Three different atoms in a one-dimensional trap

Atoms A, B and C of masses 3, 4 and 4 move on a continuous line, each in a harmonic trap with ħ = ω = 1. Pairs repel by gδ(x − x′), with g(AB) = 1, g(AC) = 3 and g(BC) = 10. E is the second level of odd parity of the internal motion, without the centre of mass's ½.

Bounds are rounded outwards (lower ones down, upper ones up). Gaps come from the printed numbers.

In mass-scaled coordinates this is a plane oscillator, where a pair of reduced mass μ makes a δ line of strength γ = g√μ: 1√(12/7) = 1.3093 for AB, 3√(12/7) = 3.9279 for AC and 10√2 = 14.142 for BC. Each ordering fills a wedge of angle φ, with cos²φ = (12/7) × (12/7)/3² = 16/49 (55.150°) for BAC, cos²φ = (12/7) × 2/4² = 3/14 (62.425°) for ABC and cos²φ = (12/7) × 2/4² = 3/14 (62.425°) for ACB. Free levels are 2, 2, 4, 4, 4, 4, 6, 6, …, and hard cores on all three pairs give 1 + 180°/62.425° in ACB, so 2 ≤ E ≤ 3.884.

In the free states with (1, 0) and (0, 1) quanta along and across AB, √π V = 1.3093 × [[1, 0], [0, 0]] + 3.9279 × [[16/49, 0.4689], [0.4689, 33/49]] + 14.142 × [[3/14, −0.4103], [−0.4103, 11/14]] ≈ [[5.622, −3.961], [−3.961, 13.757]], with eigenvalues 4.012 and 15.367, so first order estimates 2 + 15.367/√π = 10.670, beyond even the hard-core value.

Weinstein weakens each line by letting it act on only n Hermite modes. With G their free resolvent, each negative eigenvalue of 1/γ + G(ε) is a level lifted above ε. Take ε = 3.38 and the mode x exp(−x²/2), which leaves 1.88 for the motion across. On one line G = Γ(−0.69)/2Γ(−0.19) = 0.3451. Between lines whose directions differ by θ, √π G = Σⱼ C(2j, j) 4⁻ʲ cos²ʲ⁻¹θ (cos²θ − 2j sin²θ)/(2j + 2 − ε):
AB and AC, θ = 55.150°: √(16/49) × [−1/1.38 − (25/49)/0.62 − (696/2401)/2.62 − (2080/16807)/4.62 − 0.0482/6.62 + …], so the whole series gives G = −0.5465
AB and BC, θ = 62.425°: √(3/14) × [−1/1.38 − (19/28)/0.62 − (369/1568)/2.62 − (405/6272)/4.62 − 0.0163/6.62 + …], so G = −0.5030
AC and BC, θ = 180° − 62.425°: −√(3/14) × [−1/1.38 − (19/28)/0.62 − (369/1568)/2.62 − (405/6272)/4.62 − 0.0163/6.62 + …], so G = 0.5030.
On AB, AC and BC, 1/γ + G = [[0.7638 + 0.3451, −0.5465, −0.5030], [−0.5465, 0.2546 + 0.3451, 0.5030], [−0.5030, 0.5030, 0.0707 + 0.3451]], with eigenvalues −0.0059, 0.323 and 1.81. Of two free levels under 3.38, one can stay, so E ≥ 3.38. At 3.43, [[1.166, −0.562, −0.522], [−0.562, 0.656, 0.522], [−0.522, 0.522, 0.472]] lifts zero of two, too few.

Rayleigh–Ritz with polynomials in each wedge's polar coordinates gives upper bounds. Gaps are relative to the shift from 2, about 1.54.
n | trial functions | lower | upper | gap | time
1 | hard cores | 3.38 | 3.89 | 33% | 0.12 s
2 | 18 | 3.530 | 3.568 | 2.5% | 0.13 s
4 | 60 | 3.53766 | 3.53842 | 0.049% | 0.14 s
8 | 126 | 3.538312 | 3.538401 | 0.0058% | 0.21 s
16 | 270 | 3.538388 | 3.538401 | 0.00084% | 0.41 s
32 | 432 | 3.5383989 | 3.5384008 | 0.00012% | 1.1 s
So 3.5383989 ≤ E ≤ 3.5384008. Eight modes give 3.533 without AB (whose trial ⟨V⟩ is 0.006), 3.241 without AC (whose trial ⟨V⟩ is 0.211) and 3.125 without BC (whose trial ⟨V⟩ is 0.093).

The same methods enclose the other low levels of this symmetry.
level | free | bounds (lower at n = 8) | all cores hard
lowest | 2 | [3.041153, 3.041216] | 1 + 180°/62.425° ≈ 3.883 in ABC
third | 4 | [4.026406, 4.026409] | 1 + 180°/55.150° ≈ 4.264 in BAC
fourth | 4 | [4.95535, 4.95557] | 3 + 180°/62.425° ≈ 5.883 in ABC
fifth | 4 | [5.47615, 5.47655] | 3 + 180°/62.425° ≈ 5.883 in ACB
sixth | 4 | [5.821297, 5.821304] | 3 + 180°/55.150° ≈ 6.264 in BAC

Scaling all couplings:
g(AB), g(AC), g(BC) | lower at n = 16 | upper
0.1, 0.3, 1 | 2.5814149 | 2.5814161
0.5, 1.5, 5 | 3.2820578 | 3.2820673
2, 6, 20 | 3.707402 | 3.707415
10, 30, 100 | 3.8523755 | 3.8523843